A particle in a floor plan of nine rectangles

· A B ·
· C D ·
E F G H
I · · ·

The columns are 4, 1, 2 and 4 wide, and the rows, from the top, 2, 3, 1 and 3 high. Bound the lowest eigenvalue λ of the continuum −∇² in the lettered region, with ψ = 0 on its walls. Is the five-point finite-difference eigenvalue a bound here?

Bounds are rounded outwards (lower ones down, upper ones up). Gaps and percentages come from the printed bounds.

Enlarging the region lowers λ, so the enclosing 11×9 box gives λ ≥ π²(1/121 + 1/81) ≥ 0.2034. Rounding it into a disc of the same area 38 also lowers it (Faber–Krahn), so λ ≥ 2.4048²π/38 ≥ 0.4781. Along a wall-to-wall chord of length ℓ, the kinetic energy is at least π²/ℓ² per unit probability. Summed over the axis-parallel chords through a point, 1/ℓ² is 1/121 + 1/36 = 157/4356 in F and G; 1/121 + 1/16 = 137/1936 in E; 1/16 + 1/16 = 1/8 in I; 1/36 + 1/9 = 5/36 in A, B, C and D; 1/121 + 1 = 122/121 in H. So λ ≥ 157π²/4356 ≥ 0.3557.

The inscribed 4×4 rectangle EI gives λ ≤ π²/8 ≤ 1.234.

Hersch's method gives each shared edge its own number p, and adds p∫ψ² over that edge to the energy on one side and −p∫ψ² on the other, which changes nothing in total. Each rectangle then separates into intervals with these Robin coefficients at their ends (∞ at walls), and λ is at least the lowest rectangle's level. The table gives each interval's two coefficients and its ground state, with rounded constants and coordinates measured within the rectangle, and adds up the exact levels, each rounded down.

rectangle | x ends: ground state | y ends: ground state | level ≥
A | (∞, −0.8): sin(0.759x) | (0.03, ∞): sin(0.804(2−y)) | 0.576 + 0.646 = 1.222
B | (0.8, ∞): sin(1.10(2−x)) | (−0.49, ∞): sin(0.122(2−y)) | 1.209 + 0.014 = 1.223
C | (∞, −0.37): sin(1.29x) | (−0.64, −0.03): cosh(0.666(3−y) − 0.045) | 1.668 − 0.444 = 1.224
D | (0.37, ∞): sin(0.968(2−x)) | (0.6, 0.49): cos(0.531y − 0.85) | 0.936 + 0.281 = 1.217
E | (∞, 1.45): sin(0.676x) | (−0.73, ∞): sin(0.876(1−y)) | 0.457 + 0.767 = 1.224
F | (−1.45, 0.33): cosh(1.54(1−x) + 0.22) | (∞, 0.64): sin(1.90y) | −2.369 + 3.595 = 1.226
G | (−0.33, 2.94): sin(0.346(2−x) + 0.12) | (∞, −0.6): sin(1.05y) | 0.119 + 1.108 = 1.227
H | (−2.94, ∞): sinh(2.94(4−x)) | (∞, ∞): sin(πy) | −8.644 + 9.869 = 1.225
I | (∞, ∞): sin(πx/4) | (∞, 0.73): sin(0.775y) | 0.616 + 0.601 = 1.217

Hence λ ≥ 1.217, set by D and I. Subdividing tightens this. Each row below uses the optimal p on its grid for the lower bound, and Rayleigh–Ritz with piecewise biquadratic functions for the upper one. Graded parts grow as 1:3:5:… from both ends.

parts per side | numbers p | functions | lower | upper | gap/upper | time
1 | 10 | 21 | 1.218 | 1.245 | 2.2% | 8 ms
2 equal | 56 | 113 | 1.224 | 1.236 | 0.97% | 20 ms
4 equal | 256 | 513 | 1.2272 | 1.2303 | 0.25% | 40 ms
8 equal | 1088 | 2177 | 1.2284 | 1.2297 | 0.11% | 0.1 s
8 graded | 1088 | 2177 | 1.22900 | 1.22953 | 0.043% | 0.2 s
16 graded | 4480 | 8961 | 1.22930 | 1.22946 | 0.013% | 0.5 s

The certificate's 1.217 closes 98% of the gap between Faber–Krahn's 0.4781 and the upper bound 1.22946.

On a box, the five-point Laplacian always underestimates λ. On this region it gives, in floating point:

spacing | inner points | eigenvalue | verdict
1/2 | 113 | 1.21613 | too low
1/3 | 283 | 1.22402 | too low
1/4 | 529 | 1.22664 | too low
1/6 | 1249 | 1.22839 | too low
1/8 | 2273 | 1.22894 | too low
1/12 | 5233 | 1.22930 | inside the enclosure
1/16 | 9409 | 1.22940 | inside the enclosure

So it is not an upper bound, and these grids don't refute it as a lower one.